Casimir bounds for Cu₁₀ as a ring of 5 with a dangling site on each vertex

All 10 sites are Cu²⁺ (s = 1/2). H = Σ J Sᵢ·Sⱼ over 10 bonds (model values, cm⁻¹):
J = −20 on 1–6, 2–7, 3–8, 4–9, 5–10
J = 10 on 1–2, 1–5, 2–3, 3–4, 4–5
Bound E₀, the lowest of its 1024 energies, by splitting H into solvable pieces.

Bounds are rounded outwards (lower ones down, upper ones up). Gaps, the slack and its shares come from the printed numbers.

If H is a sum of pieces, E₀ is at least the sum of their lowest eigenvalues. S(A) sums the spins on the sites A, so S(A)² = Σ s(s+1) + 2Σ Sᵢ·Sⱼ. Two such spins of sizes a and b, coupled to c (written a ⊗ b → c), have S(A)·S(B) = [c(c+1) − a(a+1) − b(b+1)]/2. Images are under the 10 symmetries generated by (2 5)(3 4)(7 10)(8 9) and (1 2 3 4 5)(6 7 8 9 10).

Minimizing each bond, E₀ ≥ −5×10×(1/2)×(1/2 + 1) − 5×20×(1/2)×(1/2) = −62.5. That would need S₁·S(2,5) = −2×0.75 = −1.5, below its minimum −1.

A star is a site with some of its neighbours. A linear program shares the couplings among stars:
  5 S₁·S(2,5) ≥ −5×(1/2)×(1 + 1) = −5; likewise S₂·S(1,3), S₃·S(2,4), S₄·S(3,5) and S₅·S(1,4)
  −20 S₁·S₆ ≥ −20×(1/2)×(1/2) = −5; likewise S₂·S₇, S₃·S₈, S₄·S₉ and S₅·S₁₀
Pairs in several pieces get their full J: 2×5 = 10 on 1–2 (and pairs equivalent by symmetry). So E₀ ≥ −5×5 − 5×5 = −50.

S(A)², S(B)² and S(A)·S(B) commute, so mixed pieces are solvable too, bonded or not:
  4 S(1…5)² ≥ 4×(1/2)×(3/2) = 3
  −4 S₁·S(3,4) + S(3,4)² is least at 1/2 ⊗ 1 → 3/2: −4×0.5 + 2 = 0 [5 images]
  −20 S₁·S₆ ≥ −20×(1/2)×(1/2) = −5; likewise S₂·S₇, S₃·S₈, S₄·S₉ and S₅·S₁₀
Pairs in several pieces get their full J: 8 + 2 = 10 on 1–2; 8 − 2×4 = 0 on 1–3 (and pairs equivalent by symmetry). Subtract the squares' s(s+1) terms, 30×0.75 = 22.5. So E₀ ≥ 3 − 5×5 − 22.5 = −44.5.

Any state's mean energy bounds E₀ from above. A collinear state with 2, 4, 7, 9 down frustrates 1–5 and gives −5×5 − 4×2.5 + 2.5 = −32.5. In a coupled state Sᵢ acts as gᵢS(A) (projection theorem), with g = 1 at first. Joining A to B adds the energy K times the product S(A)·S(B), where K = Σ J gᵢgⱼ over the bonds between them:
  Align S(1,6) to 1: g = 1/2, inner bonds −20×0.25 = −5.
  Align S(2,5,7,10) to 2: g = 1/4, inner bonds −2×20×0.25 = −10.
  Align S(3,8) to 1: g = 1/2, inner bonds −20×0.25 = −5.
  Align S(4,9) to 1: g = 1/2, inner bonds −20×0.25 = −5.
  S(1,6) with S(2,5,7,10), 1 ⊗ 2 → 1: product (2 − 2 − 6)/2 = −3, K = 2×10×(1/4)×(1/2) = 2.5, energy −7.5; g scales by (2 − 3)/2 = −1/2 and 3/2.
  S(3,8) with S(4,9), 1 ⊗ 1 → 1: product (2 − 2 − 2)/2 = −1, K = 10×(1/2)×(1/2) = 2.5, energy −2.5; g scales by 1/2 and 1/2.
  S(1,2,5,6,7,10) with S(3,4,8,9), 1 ⊗ 1 → 0: product (0 − 2 − 2)/2 = −2, K = 2×10×(1/4)×(3/8) = 1.875, energy −3.75.
So E₀ ≤ −3×5 − 10 − 7.5 − 2.5 − 3.75 = −38.75, with S = 0.

method | certified E₀ | relative gap to −41.896
10 bonds | ≥ −62.500 | 49%
+ 20 stars | ≥ −50.000 | 19%
11 pieces as above | ≥ −44.500 | 6.2%
SDP, ⟨O†O⟩ ≥ 0 for O linear in the spins (7 moments, <0.1 s) | ≥ −105.339 | 151%
SDP, O quadratic (81 moments, 0.1 s) | ≥ −42.071 | 0.42%
collinear | ≤ −32.500 | 22%
coupled | ≤ −38.750 | 7.5%
diagonalization (blocks ≤ 90, <0.1 s) | −41.897 to −41.896 | 0

Uncertified ⟨Sᵢ·Sⱼ⟩, averaged over images, in the ground state (coupled state in brackets): −0.347 (−0.275) on 1–2, 0.246 (0.250) on 1–6. The last split's slack, −41.896 + 44.5 = 2.604, divides among its pieces by how far their means in that state (from unrounded correlations) exceed their minima:
piece | mean | minimum | share with images
4 S(1…5)² | 4.17 | 3 | 45%
−4 S₁·S(3,4) + S(3,4)² | 0.20 | 0 | 38%
−20 S₁·S₆ | −4.912 | −5 | 17%

Diagonalization finds S = 0 for the ground state. It puts other total spins, led by 1, above −40.473, so at least 1.423 cm⁻¹ higher.